The lowest level of charges 5 and 1 in a plane at R = 0.2, by local energies

In atomic units and in the 2D continuum, one electron has h = −∇²/2 − 5/r₁ − 1/r₂, with the two centres fixed 0.2 apart. Bound its lowest energy E.

Final and intermediate bounds are rounded outwards (lower ones down, upper ones up), with their coefficients and those of P rounded in the safe direction. Gaps come from the printed bounds.

1. The united atom. Giving the centres 5/6 and 1/6 of the kinetic energy makes h an average of two atoms of charge 6, whose lowest level here has n = 1/2: E ≥ −6²/(1/2) = −72.

2. Separation. Put ξ = (r₁ + r₂)/0.2, η = (r₂ − r₁)/0.2, x = (1 − η)/2 and ψ = (ξ + c)^σ·e^(βη − pξ)P(x), with σ = 1.2/(2p) − 1/2. Then hψ/ψ + 2p²/0.2² = (GP/P − f)/(2r₁r₂), where y = 1/(ξ + c),
f = σ[2pc + σ − 2(p(c² − 1) + c(σ − 1/2))y + (σ − 1)(c² − 1)y²] and GP = x(1 − x)(4(p² − β²)P + 4βP′ − P″) + (1 − 2x)((β − 0.8)P − (1/2)P′).
By Barta's inequality, P > 0 and GP ≥ P·max f prove that h is at least −2p²/R², with R the distance between the centres. P comes from the power series, and a polynomial is nonnegative on [0, 1] if its coefficients' running sums are.
At p = 1.068, σ = 1.2/2.136 − 1/2 ≈ 0.061798, and c = 1.16 gives f ≤ 0.1570 + 0.0173y − 0.0200y² ≤ 0.1608 for 0 < y ≤ 1/2.16.
With β = 0.7, P = 1 − 0.522x + 0.318x² has GP − 0.1608P = 0.0002 + 0.0010336x + 0.366066688x² + 0.46889664x³ − 0.827593728x⁴, with running sums 0.0002, 0.0012336, 0.367300288, 0.836196928, 0.0086032.
So E ≥ −2·1.068²/0.2² ≥ −57.032.
At p = 1.0566, σ = 1.2/2.1132 − 1/2 ≈ 0.067859, and c = 1.16 gives f ≤ 0.17095 + 0.01848y − 0.02186y² ≤ 0.17486 for 0 < y ≤ 1/2.16.
With β = 0.6, P = 1 − 0.7498x + 0.3858x² − 0.0726x³ + 0.0421x⁴ has GP − 0.17486P = 0.00004 − 0.000035732x + 0.000299214848x² + 0.000062366944x³ + 0.168716826384x⁴ − 0.040282046672x⁵ − 0.127378359504x⁶, with running sums 0.00004, 0.000004268, 0.000303482848, 0.000365849792, 0.169082676176, 0.128800629504, 0.00142227.
So E ≥ −2·1.0566²/0.2² ≥ −55.821.
At p = 1.0555, σ = 1.2/2.111 − 1/2 ≈ 0.068451, and c = 1.16 gives f ≤ 0.17231 + 0.01860y − 0.02203y² ≤ 0.17624 for 0 < y ≤ 1/2.16.
With β = 0.5, P = 1 − 0.9525x + 0.5508x² − 0.1695x³ + 0.0615x⁴ − 0.0057x⁵ + 0.0044x⁶ has GP − 0.17624P = 0.00001 + 0.0000396x + 0.0003702555x² + 0.0003900393x³ + 0.0006732237x⁴ + 0.001324719x⁵ + 0.0304197728x⁶ − 0.0152511579x⁷ − 0.0152078124x⁸, with running sums 0.00001, 0.0000496, 0.0004198555, 0.0008098948, 0.0014831185, 0.0028078375, 0.0332276103, 0.0179764524, 0.00276864.
So E ≥ −2·1.0555²/0.2² ≥ −55.705.

3. The reverse inequality. If GP ≤ fP everywhere, ψ is a trial state with energy at most −2p²/0.2². With c = 1.16, p = 1.0529 gives f ≥ 0.175515 + 0.018872y − 0.022456y² ≥ 0.17551.
With β = 0.5, P = 1 − 0.951x + 0.5446x² − 0.1695x³ + 0.0588x⁴ − 0.0068x⁵ + 0.0035x⁶ + 0.0001x⁷ has GP − 0.17551P = −0.00001 − 0.00019635x − 0.00001473764x² − 0.000261927016x³ − 0.000960486324x⁴ − 0.001314463988x⁵ + 0.000409492216x⁶ + 0.001726703492x⁷ − 0.013016938376x⁸ − 0.000343439364x⁹, with running sums −0.00001, −0.00020635, −0.00022108764, −0.000483014656, −0.00144350098, −0.002757964968, −0.002348472752, −0.00062176926, −0.013638707636, −0.013982147.
So E ≤ −2·1.0529²/0.2² ≤ −55.429.

Result: −55.705 ≤ E ≤ −55.429. Relative to the trial state's total binding, 55.429, the gaps are 29.9% (united atom), 2.9% (P of degree 2), 0.71% (P of degree 4) and 0.50% (P of degree 6). Numerical separation gives −55.676 (uncertified), 0.029 above the lower bound and 0.247 below the upper. At p = 1.0555, the best functions of ξ and η would have max f ≈ 0.176185 and min GP/P ≈ 0.176717 (uncertified), where the proof has 0.17624 for both.
With the centres' own energy 5/0.2, the total lies between −30.705 and −30.429, at least 19.295 above the separated limit −50.

Second case. One electron has h = −∇²/2 − 5/r₁ − 1/r₂, with the two centres fixed 0.31 apart.

1. The united atom. As in the last case.

2. Separation. Put ξ = (r₁ + r₂)/0.31, η = (r₂ − r₁)/0.31, x = (1 − η)/2 and ψ = (ξ + c)^σ·e^(βη − pξ)P(x), with σ = 1.86/(2p) − 1/2. Then hψ/ψ + 2p²/0.31² = (GP/P − f)/(2r₁r₂), where y = 1/(ξ + c),
f = σ[2pc + σ − 2(p(c² − 1) + c(σ − 1/2))y + (σ − 1)(c² − 1)y²] and GP = x(1 − x)(4(p² − β²)P + 4βP′ − P″) + (1 − 2x)((β − 1.24)P − (1/2)P′).
At p = 1.616, σ = 1.86/3.232 − 1/2 ≈ 0.075495, and c = 1.1 gives f ≤ 0.2741 + 0.0193y − 0.0146y² ≤ 0.2800 for 0 < y ≤ 1/2.1.
With β = 1.1, P = 1 − 0.84x + 0.56x² has GP − 0.2800P = 0.022624x + 0.07888384x² + 3.0769536x³ − 3.13926144x⁴, with running sums 0, 0.022624, 0.10150784, 3.17846144, 0.0392.
So E ≥ −2·1.616²/0.31² ≥ −54.349.
At p = 1.606, σ = 1.86/3.212 − 1/2 ≈ 0.079078, and c = 1.1 gives f ≤ 0.2857 + 0.0199y − 0.0152y² ≤ 0.2918 for 0 < y ≤ 1/2.1.
With β = 1.2, P = 1 − 0.664x + 0.335x² − 0.001x³ + 0.096x⁴ has GP − 0.2918P = 0.0002 + 0.0010592x + 0.003672184x² − 0.003881144x³ + 1.830534016x⁴ − 1.393496432x⁵ − 0.437466624x⁶, with running sums 0.0002, 0.0012592, 0.004931384, 0.00105024, 1.831584256, 0.438087824, 0.0006212.
So E ≥ −2·1.606²/0.31² ≥ −53.679.
At p = 1.6038, σ = 1.86/3.2076 − 1/2 ≈ 0.079873, and c = 1.11 gives f ≤ 0.29077 + 0.01504y − 0.01705y² ≤ 0.29409 for 0 < y ≤ 1/2.11.
With β = 1.1, P = 1 − 0.869x + 0.471x² − 0.104x³ + 0.073x⁴ + 0.028x⁵ has GP − 0.29409P = 0.00041 + 0.00032197x + 0.00100749656x² + 0.0026803584x³ + 0.001790218x⁴ + 1.00390498352x⁵ − 0.8533513992x⁶ − 0.15256353728x⁷, with running sums 0.00041, 0.00073197, 0.00173946656, 0.00441982496, 0.00621004296, 1.01011502648, 0.15676362728, 0.00420009.
So E ≥ −2·1.6038²/0.31² ≥ −53.532.

3. The reverse inequality. If GP ≤ fP everywhere, ψ is a trial state with energy at most −2p²/0.31². With c = 1.11, p = 1.6001 gives f ≥ 0.295084 + 0.015182y − 0.017319y² ≥ 0.29508.
With β = 1.1, P = 1 − 0.8701x + 0.4538x² − 0.1206x³ + 0.0471x⁴ + 0.0008x⁵ + 0.0039x⁶ has GP − 0.29508P = −0.00003 − 0.000096852x − 0.000421106804x² + 0.000129292956x³ − 0.000275522976x⁴ − 0.001425401292x⁵ − 0.025792077852x⁶ − 0.085124031876x⁷ − 0.021064992156x⁸, with running sums −0.00003, −0.000126852, −0.000547958804, −0.000418665848, −0.000694188824, −0.002119590116, −0.027911667968, −0.113035699844, −0.134100692.
So E ≤ −2·1.6001²/0.31² ≤ −53.284.

Result: −53.532 ≤ E ≤ −53.284. Relative to the trial state's total binding, 53.284, the gaps are 35.1% (united atom), 2.0% (P of degree 2), 0.74% (P of degree 4) and 0.47% (P of degree 5). Numerical separation gives −53.434 (uncertified). At p = 1.6038, the best functions of ξ and η would have max f ≈ 0.294053 and min GP/P ≈ 0.297015 (uncertified), where the proof has 0.29409 for both.
With the centres' own energy 5/0.31, the total lies between −37.403 and −37.154, at least 12.597 above the separated limit −50.